Frustrating spins 1/2 on a trivalent cage of 4 quadrilaterals and 4 pentagons

All 12 sites have spin s = 1/2. H = Σ J Sᵢ·Sⱼ over 18 bonds:
J = 2 on 3–4, 5–6, 7–8, 9–12
J = 1 on 1–7, 2–3, 3–12, 4–5, 5–11, 6–7, 8–9, 9–10
J = x on 1–2, 1–4, 2–8, 6–10, 10–11, 11–12
As x rises from 0, bound the first point x* at which the ground state's total spin changes.

Bounds are rounded outwards (lower ones down, upper ones up), and the intercepts and slopes of the states' lines are rounded up. Percentages come from the printed bounds.

Write H = A + xB. For x ≤ 0, Lieb–Mattis applies to the sublattices {1,2,4,6,8,10,11,12} and {3,5,7,9}, of spins 8×1/2 = 4 and 4×1/2 = 2, so S = 2. Let E be the lowest energy with S = 2, and F that of the other 6 sectors. Certified diagonalization (<0.1 s) gives, at x = 0:
S | multiplets | energy ≥ | slope ⟨B⟩ ≤
0 | 132 | −6.637 | −2.108
1 | 297 | −6.684 | −0.635
2 | 275 | −6.819 | 0.914
3 | 154 | −4.908 | 1.069
4 | 54 | −2.394 | 1.189
5 | 11 | 0.677 | 1.378
The one sector left out has energy ≥ 3.999.

Split B into solvable pieces, with S(…) summing spins:
  0.5 S₁·S(2,4) ≥ −0.5×(1/2)×(1 + 1) = −0.5; likewise S₂·S(1,8), S₁₀·S(6,11) and S₁₁·S(10,12)
  0.5 S₁·S₄ ≥ −0.5×(1/2)×(1/2 + 1) = −0.375; likewise S₂·S₈, S₆·S₁₀ and S₁₁·S₁₂
Pairs in several pieces get their full J: 2×0.5 = 1 on 1–2, 1–4 (and pairs equivalent by symmetry). So B ≥ −4×0.5 − 4×0.375 = −3.5. By Weyl, F ≥ −6.684 − 3.5x while E's state at x = 0 gives E ≤ −6.818 + 0.914x, so x* ≥ 0.134/4.414 ≥ 0.0303.

E and F are concave, so they lie above their chords and below their states' lines ⟨A⟩ + x⟨B⟩. The spin holds while one of E's lines is under F's chords, and has changed once one of F's lines is under E's chords. A coarse scan first finds the spin changed at x = 0.5, so start there.
x = 0.5: E ≥ −6.466 with line −6.678 + 0.427x, and F ≥ −7.716 (S = 0) with line −6.613 − 2.203x.
  −6.818 + 0.914x minus F's chord is −0.134 at 0 and 1.355 at 0.5, so x* ≥ 0.5×0.134/1.489 ≥ 0.044.
  −6.613 − 2.203x minus E's chord is 0.206 at 0 and −1.2485 at 0.5, so x* ≤ 0.5×0.206/1.4545 ≤ 0.071.
x = 0.06: E ≥ −6.7653 with line −6.8177 + 0.8754x, and F ≥ −6.7631 (S = 0) with line −6.6357 − 2.1219x.
  [0, 0.06] is safe: at worst, at 0.06, −6.765 < −6.764.
  −6.8177 + 0.8754x minus F's chord is −0.002076 at 0.06 and 1.336 at 0.5, so x* ≥ 0.06 + 0.44×0.002076/1.338076 ≥ 0.06068.
  −6.6357 − 2.1219x minus E's chord is 0.002286 at 0.06 and −1.23065 at 0.5, so x* ≤ 0.06 + 0.44×0.002286/1.232936 ≤ 0.06082.

So 0.06068 ≤ x* ≤ 0.06082. The width is 0.23% of the lower end, and Weyl's bound reached 50% of that end. To first order in x, S = 0 would cross at (−6.637 + 6.819)/(0.914 + 2.108) ≈ 0.0602. Classical spins start to cant near 0.149. Further diagonalization finds a ground state with S = 0 at x = 0.061, 0.5, 1, 1.5, 2, 3, 5 and 10.